A massless particle in a power-law potential in one dimension: local-energy bounds for a nonlocal operator

In the continuum in one dimension (ħ = c = 1), H = |p| + V(r), where |p| = √(−∇²), r = |x| and V = r^(1/3). Bound the lowest level E for even parity and odd parity. Gaps are relative to the kinetic energy.

Bounds are rounded outwards (lower ones down, upper ones up). Gaps come from the printed numbers.

Dividing out x turns the odd sector into the radial problem in D = 3 dimensions, and the even one has D = 1. The kernel of |p| is negative off the diagonal, so Barta's inequality survives: E ≥ inf L, with L = V + (|p|ψ)/ψ, for any positive ψ. Take ψ = z^h Q(z), with z = a²/(a² + r²), h = (D + 1)/2 and a polynomial Q. Since z^h is the Poisson kernel, |p| acts on it by a derivative in a, and further derivatives give |p|z^(h+j) = z^h Tⱼ(z)/a, with T₀ = 2hz − 1 and Tⱼ₊₁ = Tⱼ + [Tⱼ/2 − (1 − z)(hTⱼ + zTⱼ′)]/(h + j). For each number of terms, a is chosen anew and linear programs choose Q, which is rounded to integers, and interval arithmetic proves each infimum. The tables show L at a few radii, the Ritz upper bound from the same functions, and the gap between the two bounds.

For even parity, D = 1, and the recursion starts with T₀ = −1 + 2z, T₁ = −1/2 − 2z + 4z², T₂ = −3/8 − 3z/4 − 3z² + 6z³ and T₃ = −5/16 − z/2 − z² − 4z³ + 8z⁴.
- a = 1.2 and Q = 1 give L = V + (−5 + 10z)/6 ≥ 0.83, tightest at r ≈ 0 and 2.7. This ψ has ⟨|p|⟩ = 5/12 and ⟨V⟩ ≈ 0.818035.
- a = 1 and Q = 4 − 5z + 3z² give L = V + (−21 + 126z − 232z² + 144z³)/(8Q) ≥ 1.05, tightest at r ≈ 0 and 0.70.
- a = 0.8 and Q = 77 − 225z + 410z² − 386z³ + 152z⁴ − 7z⁵ give L ≥ 1.13, tightest at r ≈ 0, 0.36, 0.93 and 2.9.
- With two or four terms the search removed under 15% of the error, so no bound is listed.
terms | L(0.15) | L(0.4) | L(0.8) | L(2) | L(4) | lower | upper | gap | lower bound's time
1 | 1.339 | 1.403 | 1.249 | 0.868 | 0.892 | 0.83 | 1.2348 | 134% | 9 ms
3 | 1.480 | 1.223 | 1.062 | 1.103 | 1.104 | 1.05 | 1.2104 | 53% | 0.2 s
6 | 1.378 | 1.142 | 1.146 | 1.164 | 1.164 | 1.13 | 1.2100 | 26% | 0.4 s
With up to eight terms Ritz reaches 1.2097, which leaves a gap of 26% of the kinetic energy, itself about 0.302.

For odd parity, D = 3, and the recursion starts with T₀ = −1 + 4z, T₁ = −1/4 − 2z + 6z², T₂ = −1/8 − z/2 − 3z² + 8z³ and T₃ = −5/64 − z/4 − 3z²/4 − 4z³ + 10z⁴.
- a = 2 and Q = 1 give L = V + (−1 + 4z)/2 ≥ 1.48, tightest at r ≈ 0 and 4.5. This ψ has ⟨|p|⟩ = 3/4 and ⟨V⟩ ≈ 1.1495.
- a = 2 and Q = 10 − 18z + 11z² give L = V + (−55 + 564z − 1128z² + 704z³)/(16Q) ≥ 1.732, tightest at r ≈ 1.4 and 5.0.
- a = 2 and Q = 20 − 59z + 81z² − 34z³ − 27z⁴ + 23z⁵ give L ≥ 1.789, tightest at r ≈ 1.0, 2.2 and 4.6.
- With two or four terms the search removed under 15% of the error, so no bound is listed.
terms | L(0.5) | L(1.5) | L(3) | L(6) | L(15) | lower | upper | gap | lower bound's time
1 | 2.176 | 1.925 | 1.558 | 1.517 | 2.001 | 1.48 | 1.8995 | 93% | 10 ms
3 | 2.211 | 1.741 | 1.809 | 1.748 | 2.173 | 1.732 | 1.8135 | 18% | 0.3 s
6 | 2.067 | 1.807 | 1.799 | 1.807 | 2.218 | 1.789 | 1.8117 | 5.0% | 0.4 s
With up to eight terms Ritz reaches 1.8111, which leaves a gap of 4.9% of the kinetic energy, itself about 0.453.

The step from even parity to odd parity is between 0.57 and 0.69.